A waveguide of width 4 with three bulges

x | 0 | 2 | 6 | 8 | 14 | 17 | 19 | 21 | 22
ceiling | 4 | 7 | 8 | 7 | 8 | 6 | 8 | 5 | 4
floor | 0 | 0 | 0 | 0 | 0 | 0 | 0 | 0 | 0

Two hard walls run straight between these heights, and level beyond them. Bound the eigenvalues λₙ of −∇² below the continuum.

Bounds are rounded outwards (lower ones down, upper ones up), and all levels with the potential V are rounded down. Gaps and percentages come from the printed numbers.

The continuum's edge is π²/16 = 0.6168503. A cross-section of width w costs at least V = π²/w², so the lowest level of −f″ + Vf is a lower bound. Trial states f(x) times the local transverse ground state instead see W = V + (π²(a² + ab + b²)/3 + (a − b)²/4)/w², where a and b are the floor's and ceiling's slopes. So every level of −f″ + Wf is an upper bound (Born–Huang).

x | w | a, b | Ww²
0 to 2 | 4 to 7 | 0, 3/2 | 7π²/4 + 9/16 = 17.83
2 to 6 | 7 to 8 | 0, 1/4 | 49π²/48 + 1/64 = 10.09
6 to 8 | 8 to 7 | 0, −1/2 | 13π²/12 + 1/16 = 10.75
8 to 14 | 7 to 8 | 0, 1/6 | 109π²/108 + 1/144 = 9.968
14 to 17 | 8 to 6 | 0, −2/3 | 31π²/27 + 1/9 = 11.44
17 to 19 | 6 to 8 | 0, 1 | 4π²/3 + 1/4 = 13.41
19 to 21 | 8 to 5 | 0, −3/2 | 7π²/4 + 9/16 = 17.83
21 to 22 | 5 to 4 | 0, −1 | 4π²/3 + 1/4 = 13.41

At the energy edge − κ², the solution that decays on the left starts with f′/f = κ. By Sturm, a level lies lower exactly if f has a node or ends with f′/f < −κ. In unit steps, integrate with each step's least V at κ = 0.66, and with its largest W at κ = 0.62. The integration carries unrounded values.

to x | w there | least V | f′/f | largest W | f′/f
1 | 11/2 | 0.326 | 0.490 | 1.115 | 0.882
2 | 7 | 0.201 | 0.343 | 0.590 | 0.671
3 | 29/4 | 0.188 | 0.260 | 0.206 | 0.384
4 | 15/2 | 0.175 | 0.202 | 0.192 | 0.247
5 | 31/4 | 0.164 | 0.154 | 0.179 | 0.154
6 | 8 | 0.154 | 0.109 | 0.168 | 0.076
7 | 15/2 | 0.154 | 0.074 | 0.191 | 0.032
8 | 7 | 0.175 | 0.063 | 0.219 | 0.018
9 | 43/6 | 0.192 | 0.070 | 0.203 | −0.011
10 | 22/3 | 0.184 | 0.067 | 0.194 | −0.050
11 | 15/2 | 0.175 | 0.058 | 0.185 | −0.103
12 | 23/3 | 0.168 | 0.042 | 0.177 | −0.178
13 | 47/6 | 0.161 | 0.021 | 0.170 | −0.296
14 | 8 | 0.154 | −0.007 | 0.162 | −0.529
15 | 22/3 | 0.154 | −0.034 | 0.213 | −1.172
16 | 20/3 | 0.184 | −0.033 | 0.257 | node
17 | 6 | 0.222 | 0.008 | 0.318 | –
18 | 7 | 0.201 | 0.027 | 0.372 | –
19 | 8 | 0.154 | 8×10⁻⁵ | 0.274 | –
20 | 13/2 | 0.154 | −0.027 | 0.422 | –
21 | 5 | 0.234 | 0.025 | 0.713 | –
22 | 4 | 0.395 | 0.219 | 0.838 | –

The first ends above −0.66 with no node, so no level is below 0.1812. The second has a node, so λ₁ ≤ 0.2325. These and finer steps give these levels, where with V only the first is a bound:

step | levels with V | with W
1 | 0.1902, 0.2448, 0.3308, 0.4419, 0.5732 | 0.2208, 0.3091, 0.4429, 0.5813
1/4 | 0.1971, 0.2572, 0.3468, 0.4600, 0.5918 | 0.2138, 0.2957, 0.4185, 0.5463
1/32 | 0.1992, 0.2610, 0.3522, 0.4660, 0.5975 | 0.2118, 0.2921, 0.4118, 0.5373

Cutting off a lead 1.5 widths down with a Robin wall of coefficient κ leaves a tail that costs at least its threshold minus κ². So λₙ is at least the smaller of that and the cut region's n-th level, which finite elements bound by Lehmann–Goerisch. The same functions, with tails that decay at the rate κ, give upper bounds. Binding is the edge minus the upper bound.

n | κ | lower | upper | binding/edge | gap/binding
1 | 0.6406 | 0.206379 | 0.206381 | 66.5% | 0.00049%
2 | 0.581 | 0.279107 | 0.279108 | 54.8% | 0.00030%
3 | 0.485 | 0.381575 | 0.381577 | 38.1% | 0.00085%
4 | 0.3377 | 0.502755 | 0.502758 | 18.5% | 0.0026%
5 | 0.02137 | 0.6163847 | 0.6163923 | 0.074% | 1.7%

Neumann cuts at x = 0 and 22 leave level 6 at or above 0.7252, so exactly five levels lie below the edge. Of the binding energies of the first four, in steps of 1/32, V gives 102%, 105%, 112% and 132%, and W gives 99%, 96%, 87% and 70%.